Proving the ground-state spin of a dimer of face-sharing t₂g ions with nine electrons as Hund's coupling varies

The cluster has six orbitals and nine electrons, with model parameters in eV:
- ions A and B: orbitals a, e and e′ at ε = 0; U = 4, J = 0.8
Each atom has Σ εᵢnᵢ + U Σ nᵢ↑nᵢ↓, plus Kanamori's (U − 5J/2)nᵢnⱼ − 2J Sᵢ·Sⱼ + J(c†ᵢ↑c†ᵢ↓cⱼ↓cⱼ↑ + h.c.) for each pair of its orbitals. The hopping −t Σσ (c†ᵢσ cⱼσ + h.c.) has t = 1.4 for A(a)–B(a); t = −0.35 for A(e)–B(e) and A(e′)–B(e′).

Let H(λ) be this Hamiltonian with J multiplied by λ. E(S) is the finite model's lowest energy with nine electrons and total spin S. Which spin is lowest at each point of 0.6 ≤ λ ≤ 1.2?

Lower bounds are rounded down, intervals where the spin is proved are rounded inwards, and those that contain a crossing outwards. Percentages come from the printed intervals.

Values on a grid prove nothing in between, but each E is a minimum of functions linear in λ, and so is concave. It therefore lies above the chord through any two lower bounds, between their points, and below the straight line ⟨H(λ)⟩ of any one trial state, whose slope is that state's energy of the J terms per unit λ. The lower bounds below come from verified Cholesky factorizations (the numbers of multiplets are 70 for S = 1/2 and 20 for S = 3/2; 0.08 s in all), and the lines from the lowest state at each point, rounded upwards.

λ | E(1/2) ≥ | line above E(1/2) | E(3/2) ≥ | line above E(3/2)
0.6 | 46.2407 | 61.6889 − 25.7469λ | 46.4700 | 62.3713 − 26.502λ
0.931 | 37.6869 | 61.8282 − 25.9303λ | 37.6869 | 62.4315 − 26.5784λ
0.95 | 37.1941 | 61.837 − 25.9397λ | 37.1818 | 62.4377 − 26.585λ
1.2 | 30.6947 | 61.9585 − 26.053λ | 30.5211 | 62.5822 − 26.7174λ

The lines above E(3/2) from λ = 0.95 and 1.2 meet at λ ≈ 1.09139, at a height of 33.4231. The rival chord, under E(1/2), is at 33.5183 there and clears both ends too, so S = 3/2 on that whole interval. Between λ = 1.2 and 0.95, the chord under E(1/2) minus the line 62.5822 − 26.7174λ above E(3/2) goes from 0.17338 to −0.00657, which gives S = 3/2 from 1.2 down to 0.960. The points were chosen one at a time, each near the middle of a long stretch that was still open. Using every interval's chords and the lines from its two ends, they decide this much:

point added | proved | share of the range left open
0.6 and 1.2 | S = 1/2 on (0.6, 0.874); S = 3/2 on (0.986, 1.2) | 19%
0.95 | S = 1/2 on (0.6, 0.929); S = 3/2 on (0.934, 1.2) | 0.83%
0.931 | S = 1/2 on (0.6, 0.93068); S = 3/2 on (0.93118, 1.2) | 0.083%

The doublet and the quartet cross somewhere in 0.93068 ≤ λ ≤ 0.93118. At λ = 0.931 their lines' slopes are −25.9303 and −26.5784, so raising λ favours the quartet.